Ising trimerized chain, with J₁, J₂, J₃, J₄, J₅ and h

Each cell of an infinite trimerized chain has spins a, b and c, each ±1. A prime marks a spin of the previous cell. The energy is the sum over cells of w = J₁(ab + bc) + J₂ac′ + J₃ac + J₄(ab′ + bc′) + J₅abc − h(a + b + c). Bound the least energy per cell, E₀, over all sequences, for (J₁, J₂, J₃, J₄, J₅, h) = (4, −7, 2, −6, 3, 1), (−1, −9, 7, 7, 1, 1) and (−1, 2, 1, 2, −1, 2).

A sequence is a walk v → v′ on 8 states, the last cell, and w(x) is the cost of appending x. For any function u, u(v′) − u(v) telescopes, so E₀ ≥ min [w + u(v′) − u(v)] over all steps. Any cycle's mean cost is an upper bound, and the best u reaches the minimum mean cycle.

For (4, −7, 2, −6, 3, 1), no step is cheaper than appending ++− to +++, so E₀ ≥ −7 − 2 − 12 − 3 − 1 = −25. Let fₖ(v) = min [w + fₖ₋₁(v′)], with f₀ = 0, be the least cost of k steps from v.

v | w(+++) | w(++−) | w(+−+) | w(+−−) | w(−++) | w(−+−) | w(−−+) | w(−−−) | f₁ | f₂ | f₃ | f₄
+++ | −9 | −25 | −17 | −5 | 1 | 5 | 21 | 29 | −25 | −40 | −53 | −76
++− | 17 | 1 | −15 | −3 | −1 | 3 | −5 | 3 | −15 | −28 | −51 | −66
+−+ | 3 | −13 | −5 | 7 | −11 | −7 | 9 | 17 | −13 | −36 | −51 | −64
+−− | 29 | 13 | −3 | 9 | −13 | −9 | −17 | −9 | −17 | −38 | −53 | −68
−++ | −9 | −25 | −17 | −5 | 1 | 5 | 21 | 29 | −25 | −40 | −53 | −76
−+− | 17 | 1 | −15 | −3 | −1 | 3 | −5 | 3 | −15 | −28 | −51 | −66
−−+ | 3 | −13 | −5 | 7 | −11 | −7 | 9 | 17 | −13 | −36 | −51 | −64
−−− | 29 | 13 | −3 | 9 | −13 | −9 | −17 | −9 | −17 | −38 | −53 | −68

Cutting the walk into free pieces of k steps gives E₀ ≥ min fₖ/k = −25, −20, −53/3, −19. Karp's algorithm finds the cycle (++− +−+ −++), which gives E₀ ≤ −17, leaving gaps of 17%, 6.5%, 1.4%, 4.3%. Gaps are relative to the full range of the energy per cell, from the minimum to the maximum mean cycle, 46. Take u = min [fₖ + 17k] over k = 0 to 4. Then no excess Δ = w + u(v′) − u(v) + 17 is negative:

v | u | Δ(+++) | Δ(++−) | Δ(+−+) | Δ(+−−) | Δ(−++) | Δ(−+−) | Δ(−−+) | Δ(−−−)
+++ | −8 | 8 | 0 | 6 | 16 | 18 | 30 | 44 | 50
++− | 0 | 26 | 18 | 0 | 10 | 8 | 20 | 10 | 16
+−+ | −2 | 14 | 6 | 12 | 22 | 0 | 12 | 26 | 32
+−− | −4 | 42 | 34 | 16 | 26 | 0 | 12 | 2 | 8
−++ | −8 | 8 | 0 | 6 | 16 | 18 | 30 | 44 | 50
−+− | 0 | 26 | 18 | 0 | 10 | 8 | 20 | 10 | 16
−−+ | −2 | 14 | 6 | 12 | 22 | 0 | 12 | 26 | 32
−−− | −4 | 42 | 34 | 16 | 26 | 0 | 12 | 2 | 8

Δ vanishes along −++ → ++− → +−+ → −++, which repeats (++− +−+ −++), so E₀ = (6J₄ − 2J₁ − J₂ − J₃ − 3J₅ − 3h)/3 = −17. No other cycle ties. A cheapest fault, …(++− +−+ −++) +−+ −++ (++− +−+ −++)…, pays 6 on −++ → +−+. Now vary J₂ alone. As E₀ is concave, certificates at the crossings and limits (not shown) prove the whole table.

a ground state | E₀ | range
(++− −++) | J₂ − 6 | J₂ ≤ −10
(++− +−+ −++) | (−58 − J₂)/3 | −10 ≤ J₂ ≤ 2
(+−+ −+−) | −18 − J₂ | J₂ ≥ 2

For (−1, −9, 7, 7, 1, 1), no step is cheaper than appending −++ to ++−, so E₀ ≥ −9 − 7 − 14 − 1 − 1 = −32.

v | w(+++) | w(++−) | w(+−+) | w(+−−) | w(−++) | w(−+−) | w(−−+) | w(−−−) | f₁ | f₂ | f₃ | f₄
+++ | 8 | −4 | −2 | −14 | 0 | 20 | −10 | 2 | −14 | −38 | −60 | −84
++− | 12 | 0 | 30 | 18 | −32 | −12 | −14 | −2 | −32 | −46 | −70 | −92
+−+ | −6 | −18 | −16 | −28 | 14 | 34 | 4 | 16 | −28 | −50 | −74 | −90
+−− | −2 | −14 | 16 | 4 | −18 | 2 | 0 | 12 | −18 | −46 | −60 | −84
−++ | 8 | −4 | −2 | −14 | 0 | 20 | −10 | 2 | −14 | −38 | −60 | −84
−+− | 12 | 0 | 30 | 18 | −32 | −12 | −14 | −2 | −32 | −46 | −70 | −92
−−+ | −6 | −18 | −16 | −28 | 14 | 34 | 4 | 16 | −28 | −50 | −74 | −90
−−− | −2 | −14 | 16 | 4 | −18 | 2 | 0 | 12 | −18 | −46 | −60 | −84

So E₀ ≥ min fₖ/k = −32, −25, −74/3, −23. Karp's algorithm finds the cycle (++− −++ −−+ +−−), which gives E₀ ≤ −21, leaving gaps of 21%, 7.5%, 6.9%, 3.8%. Gaps are relative to the full range, 53. Take u = min [fₖ + 21k] over k = 0 to 4. Then no excess Δ = w + u(v′) − u(v) + 21 is negative:

v | u | Δ(+++) | Δ(++−) | Δ(+−+) | Δ(+−−) | Δ(−++) | Δ(−+−) | Δ(−−+) | Δ(−−−)
+++ | 0 | 29 | 6 | 8 | 3 | 21 | 30 | 0 | 19
++− | −11 | 44 | 21 | 51 | 46 | 0 | 9 | 7 | 26
+−+ | −11 | 26 | 3 | 5 | 0 | 46 | 55 | 25 | 44
+−− | −4 | 23 | 0 | 30 | 25 | 7 | 16 | 14 | 33
−++ | 0 | 29 | 6 | 8 | 3 | 21 | 30 | 0 | 19
−+− | −11 | 44 | 21 | 51 | 46 | 0 | 9 | 7 | 26
−−+ | −11 | 26 | 3 | 5 | 0 | 46 | 55 | 25 | 44
−−− | −4 | 23 | 0 | 30 | 25 | 7 | 16 | 14 | 33

Δ vanishes along +−− → ++− → −++ → −−+ → +−−, which repeats (++− −++ −−+ +−−), so E₀ = −J₃ − 2J₄ = −21. No other cycle ties. A cheapest fault, …(++− −++ −−+ +−−) ++− −++ +−− (++− −++ −−+ +−−)…, pays 3 on −++ → +−−. Now vary h ≥ 0 alone.

a ground state | E₀ | range
(++− −++ −−+ +−−) | −21 | 0 ≤ h ≤ 4
(++− −++) | −17 − h | 4 ≤ h ≤ 14
(+++) | 11 − 3h | h ≥ 14

For (−1, 2, 1, 2, −1, 2), no step is cheaper than appending +++ to +−−, so E₀ ≥ −2 − 2 + 1 − 4 − 1 − 6 = −14.

v | w(+++) | w(++−) | w(+−+) | w(+−−) | w(−++) | w(−+−) | w(−−+) | w(−−−) | f₁ | f₂ | f₃ | f₄
+++ | −2 | 4 | 4 | 2 | −4 | 2 | −6 | 0 | −6 | −14 | −22 | −28
++− | −10 | −4 | 4 | 2 | −4 | 2 | 2 | 8 | −10 | −16 | −24 | −32
+−+ | −6 | 0 | 0 | −2 | 0 | 6 | −2 | 4 | −6 | −16 | −22 | −30
+−− | −14 | −8 | 0 | −2 | 0 | 6 | 6 | 12 | −14 | −20 | −28 | −36
−++ | −2 | 4 | 4 | 2 | −4 | 2 | −6 | 0 | −6 | −14 | −22 | −28
−+− | −10 | −4 | 4 | 2 | −4 | 2 | 2 | 8 | −10 | −16 | −24 | −32
−−+ | −6 | 0 | 0 | −2 | 0 | 6 | −2 | 4 | −6 | −16 | −22 | −30
−−− | −14 | −8 | 0 | −2 | 0 | 6 | 6 | 12 | −14 | −20 | −28 | −36

So E₀ ≥ min fₖ/k = −14, −10, −28/3, −9. Karp's algorithm finds the cycle (+++ −−+ +−−), which gives E₀ ≤ −22/3, leaving gaps of 34%, 14%, 10%, 8.6%. Gaps are relative to the full range, 58/3. Take u = min [fₖ + (22/3)k] over k = 0 to 4. Then no excess Δ = w + u(v′) − u(v) + 22/3 is negative:

v | u | Δ(+++) | Δ(++−) | Δ(+−+) | Δ(+−−) | Δ(−++) | Δ(−+−) | Δ(−−+) | Δ(−−−)
+++ | 0 | 16/3 | 26/3 | 10 | 8/3 | 10/3 | 20/3 | 0 | 2/3
++− | −8/3 | 0 | 10/3 | 38/3 | 16/3 | 6 | 28/3 | 32/3 | 34/3
+−+ | −4/3 | 8/3 | 6 | 22/3 | 0 | 26/3 | 12 | 16/3 | 6
+−− | −20/3 | 0 | 10/3 | 38/3 | 16/3 | 14 | 52/3 | 56/3 | 58/3
−++ | 0 | 16/3 | 26/3 | 10 | 8/3 | 10/3 | 20/3 | 0 | 2/3
−+− | −8/3 | 0 | 10/3 | 38/3 | 16/3 | 6 | 28/3 | 32/3 | 34/3
−−+ | −4/3 | 8/3 | 6 | 22/3 | 0 | 26/3 | 12 | 16/3 | 6
−−− | −20/3 | 0 | 10/3 | 38/3 | 16/3 | 14 | 52/3 | 56/3 | 58/3

Δ vanishes along +−− → +++ → −−+ → +−−, which repeats (+++ −−+ +−−), so E₀ = (2J₁ − J₂ − J₃ − 6J₄ + 3J₅ − h)/3 = −22/3. No other cycle ties. A cheapest fault, …(+++ −−+ +−−) +++ −−− +++ −−+ +−− (+++ −−+ +−−)…, pays 2/3 on +++ → −−−. Now vary h ≥ 0 alone.

a ground state | E₀ | range
(+++ −−−) | −7 | 0 ≤ h ≤ 1
(+++ −−+ +−−) | (−20 − h)/3 | 1 ≤ h ≤ 4
(+++) | 4 − 3h | h ≥ 4